Is there a gap in a qubit chain with the move 001 ↔ 111?

Each site of an infinite chain has the states |0⟩, |1⟩, and H = Σhᵢ, where hᵢ acts on 3 consecutive sites as P₁ + P₂, with orthogonal projectors on
P₁: |001⟩ + |111⟩
P₂: the span of |010⟩, |101⟩
Bound Δ, the infimum of the positive spectrum over all finite defects and domain walls between zero-energy states.

All bounds are rounded outwards (lower ones down, upper ones up). The percentage width comes from the printed bounds, as does the percentage after “at least”, which is rounded down.

Up to period 3, the repeating pattern on which no term acts is 0.

Upper bounds. H maps a finite defect in such patterns only to other shapes and positions of it, and any positive level among these is at least Δ. A search of hundreds of defects for low levels gave this example:
- …000 11 000… reaches more than 1000 shapes. Keeping 3, 10, 40, 200, 1000 of them, always adding the narrowest neighbour (widths up to 4, 8, 10, 14, 18), and minimizing ⟨H²⟩/⟨H⟩, which ignores zero modes, gives Δ ≤ 0.415, 0.260, 0.2425, 0.2409, 0.2409.

On 4 sites, h₁+h₂ splits the strings on which it acts into connected classes:
0001 0111: [[1,1], [1,1]]/2, eigenvalues 0, 1
0010 1110: [[3,1], [1,1]]/2, characteristic polynomial 2x² − 4x + 1, eigenvalues (2 − √2)/2, (2 + √2)/2
0011 1001 1111: [[1,0,1], [0,1,1], [1,1,2]]/2, eigenvalues 0, 1/2, 3/2
0100 (and 2 more with this spectrum): 1
0101 (and 1 more with this spectrum): 2

On 5 sites, h₁+h₂+h₃ has these classes:
00001 00111 10011 11001 11111: [[1,1,0,0,0], [1,2,0,0,1], [0,0,1,0,1], [0,0,0,1,1], [0,1,1,1,3]]/2, characteristic polynomial x(2x − 1)(8x³ − 28x² + 26x − 5), eigenvalues 0, 0.259, 1/2, 1.16, 2.09
00010 01110 (and 2 more with this spectrum): [[3,1], [1,1]]/2, characteristic polynomial 2x² − 4x + 1, eigenvalues (2 − √2)/2, (2 + √2)/2
00011 01001 01111 (and 1 more with this spectrum): [[1,0,1], [0,3,1], [1,1,2]]/2, characteristic polynomial (x − 1)(4x² − 8x + 1), eigenvalues (2 − √3)/2, 1, (2 + √3)/2
00101 11101: [[5,1], [1,3]]/2, characteristic polynomial 2x² − 8x + 7, eigenvalues (4 − √2)/2, (4 + √2)/2
01000 (and 3 more with this spectrum): 1
01010 (and 1 more with this spectrum): 3
01011 (and 2 more with this spectrum): 2

Lower bounds. Let εₘ be the least nonzero level of m consecutive terms with open ends. Terms more than 2 apart commute, so their products are ≥ 0, and ‖h‖ ≤ 1. Squaring the block and adding its translates, as Knabe did, then gives Δ ≥ (mεₘ − 2²)/(m − 2), which no length below makes positive. More flexibly, a semidefinite program makes Σᵢⱼhᵢhⱼ/(m − |i − j|) − γΣhᵢ/m + Y⊗1 − 1⊗Y ≥ 0 on the block, where Y acts on the excited states of m − 1 terms, within each class of strings that they connect. Over all translates Y cancels and only distant products are missing, so H² ≥ γH and Δ ≥ γ.
m | largest matrix | εₘ ≥ | in the class of | unknowns in Y | γ | seconds
3 | 5 | 0.1339 | 00011 | 12 | fails (≈ −0.64) | 0.03
4 | 8 | 0.0511 | 000011 | 43 | fails (≈ −0.23) | 0.04
5 | 13 | 0.0670 | 0000001 | 128 | 0.171 | 0.3
6 | 21 | 0.0892 | 00000001 | 341 | 0.207 | 0.6
7 | 34 | 0.1025 | 000000001 | 913 | 0.230 | 1
8 | 55 | 0.1122 | 0000000001 | 2472 | 0.2366 | 7
9 | 89 | 0.1180 | 00000000001 | 6752 | 0.2395 | 59

What mattered at m = 7. Each version of that inequality is limited by a worst block state (uncertified), whose products at distance 0, 1, … add up to about the best γ, in units of its energy. With Y = 0 it has 1, 1, 12, 10, 47, 9, 20% of its energy on successive terms, whereas Y forces equal shares.
version | % of its energy in the leading parts of h | products by distance | γ
Y = 0 | P₁: 92, P₂: 8 | 1.000, −0.266, −1.034, 0.141, 0.032, 0.003, 0.001 | none
no products beyond distance 2 | P₁: 78, P₂: 22 | 1.000, −0.554, −0.593 | none
full | P₁: 87, P₂: 13 | 1.000, −0.577, −0.457, 0.224, 0.018, 0.015, 0.007 | 0.230

So 0.2395 ≤ Δ ≤ 0.2409, a width of 0.58% of the upper bound. The level ε₉ ≤ 0.1181, with <1, 1, 4, 4, 14, 13, 39, 11, 14% of its energy on successive terms, lies at least 50% below Δ: the ends put it inside the bulk gap.